Ising octahedron of six spins with a mode that reaches two spins

With Pauli matrices X, Y, Z, and no cut-off on the quanta, whose energy is the unit,
H = h + a†a + gV(a + a†), g = 0.6,
h = X₁ + X₂ + X₃ + X₄ + X₅ + X₆ + Z₁Z₂ + Z₁Z₃ + Z₁Z₄ + Z₁Z₅ + Z₂Z₃ + Z₂Z₄ + Z₂Z₆ + Z₃Z₅ + Z₃Z₆ + Z₄Z₅ + Z₄Z₆ + Z₅Z₆,
V = X₄ + X₅.
Enclose the lowest energy E.

Bounds are rounded outwards (lower ones down, upper ones up). Gaps come from the printed numbers.

h has the lowest level −7.868. With |A|² = A†A, dropping |a + gV|² leaves h − 0.36V² ≥ −9.124, where
V² = 2 + 2X₄X₅.
The bound ignores the commutators
C = [h, V] = 2i(Z₁Y₄ + Z₁Y₅ + Z₂Y₄ + Z₃Y₅ + Y₄Z₅ + Z₄Y₅ + Y₄Z₆ + Y₅Z₆),
D = [V, C] = −4(Z₁Z₄ + Z₁Z₅ + Z₂Z₄ + Z₃Z₅ + Z₄Z₆ + Z₅Z₆) + 8(Y₄Y₅ − Z₄Z₅),
C†C = 32 + 8(Z₁Z₂ + Z₁Z₃ + Z₁Z₄ + Z₁Z₅ + Z₂Z₅ + Z₂Z₆ + Z₃Z₄ + Z₃Z₆ + X₄X₅ + Z₄Z₆ + Z₅Z₆) + 16(Z₁Z₆ + Y₄Y₅) + 8(Z₁Z₂Y₄Y₅ + Z₁Z₃Y₄Y₅ + Z₂Z₃Y₄Y₅ + Z₂Y₄Y₅Z₆ + Z₃Y₄Y₅Z₆) + 16Z₁Y₄Y₅Z₆.

Eigenstates have ⟨[H, Va]⟩ = ⟨(C − V)a − gV²⟩ = 0. Adding cg times this and its adjoint turns the square into |a + g(1 − c)V − gcC|², and leaves h − g²[(1 + c²)V² − c(1 − c)D + c²C†C]. Its lowest level, a lower bound on E for any c, is at least −9.042 at c = 0.03, −9.009 at 0.05, −8.998 at 0.1, −9.082 at 0.15 and −9.259 at 0.2 (near the best of eleven values tried, 30 ms in all). For c = 0.1 the operator is
h − 0.3636V² + 0.0324D − 0.0036C†C = −0.8424 + X₁ + X₂ + X₃ + X₄ + X₅ + X₆ + 0.9712(Z₁Z₂ + Z₁Z₃ + Z₂Z₆ + Z₃Z₆) + 0.8416(Z₁Z₄ + Z₁Z₅ + Z₄Z₆ + Z₅Z₆) − 0.0576Z₁Z₆ + Z₂Z₃ + 0.8704(Z₂Z₄ + Z₃Z₅) − 0.0288(Z₂Z₅ + Z₃Z₄) − 0.756X₄X₅ + 0.2016Y₄Y₅ + 0.7408Z₄Z₅ − 0.0288(Z₁Z₂Y₄Y₅ + Z₁Z₃Y₄Y₅ + Z₂Z₃Y₄Y₅ + Z₂Y₄Y₅Z₆ + Z₃Y₄Y₅Z₆) − 0.0576Z₁Y₄Y₅Z₆.

The adiabatic bound works with the coordinate q = (a + a†)/2 instead. The zero-point energy of an oscillator of frequency κ gives a†a ≥ (1 − κ²)q² − (1 − κ)/2, and what is left can be minimized at each q. The lowest level of h + 1.2qV is concave in q, so it lies above its chords, and its slope is at most 2.4 in size. At q = −1.4, −1.2, …, 1.4 it is at least −7.379, −7.049, −6.789, −6.702, −6.863, −7.154, −7.497, −7.868, −8.259, −8.664, −9.08, −9.505, −9.937, −10.374, −10.816. With κ = 0.2 the worst piece is −7.752 − 2.185q + 0.96q² − 0.4, at q ≈ 1.138, so E ≥ −9.396. A finer and wider grid gives −9.395 at κ = 0.2, and a coherent state at q = 1.1 gives E ≤ −8.944.

Ritz gives −8.490 with 1 quantum, −8.764 with 2, −8.936 with 4 and −8.959938 with 8. From below, E ≥ x if every 64×64 pivot Fₙ = h + n − x − (n + 1)g²VFₙ₊₁⁻¹V is positive, where a completed square shows Fₙ ≥ n/2 for large n. With that and Ritz at 21 quanta, E is in [−8.9599867, −8.9599866] (0.1 s). Relative to the shift from h's level (≈ 1.09) the gaps are 15% (square), 3.5% (commutator) and 40% (adiabatic).

uncertified means | h | V² | D | C†C
lowest level at c = 0 | −7.83 | 3.60 | 9.52 | 37.00
at c = 0.1 | −7.77 | 3.66 | 6.95 | 34.52
Ritz state, with ⟨a†a⟩ ≈ 1.2 | −7.75 | 3.67 | 6.96 | 34.48

As g varies, with the lower bounds on the left:
g | square | commutator (c) | adiabatic (κ) | E | coherent state
0.15 | −7.944 | −7.933 (0.1) | −8.128 (0.75) | [−7.929, −7.928] | −7.925
0.3 | −8.174 | −8.131 (0.1) | −8.445 (0.5) | [−8.118, −8.117] | −8.108
0.45 | −8.564 | −8.479 (0.1) | −8.852 (0.3) | [−8.454, −8.453] | −8.439
0.6 | −9.124 | −8.998 (0.1) | −9.395 (0.2) | [−8.960, −8.959] | −8.944
0.9 | −10.783 | −10.583 (0.05) | −11.014 (0.1) | [−10.546, −10.545] | −10.532
1.2 | −13.186 | −12.965 (0.03) | −13.403 (0.05) | [−12.921, −12.920] | −12.911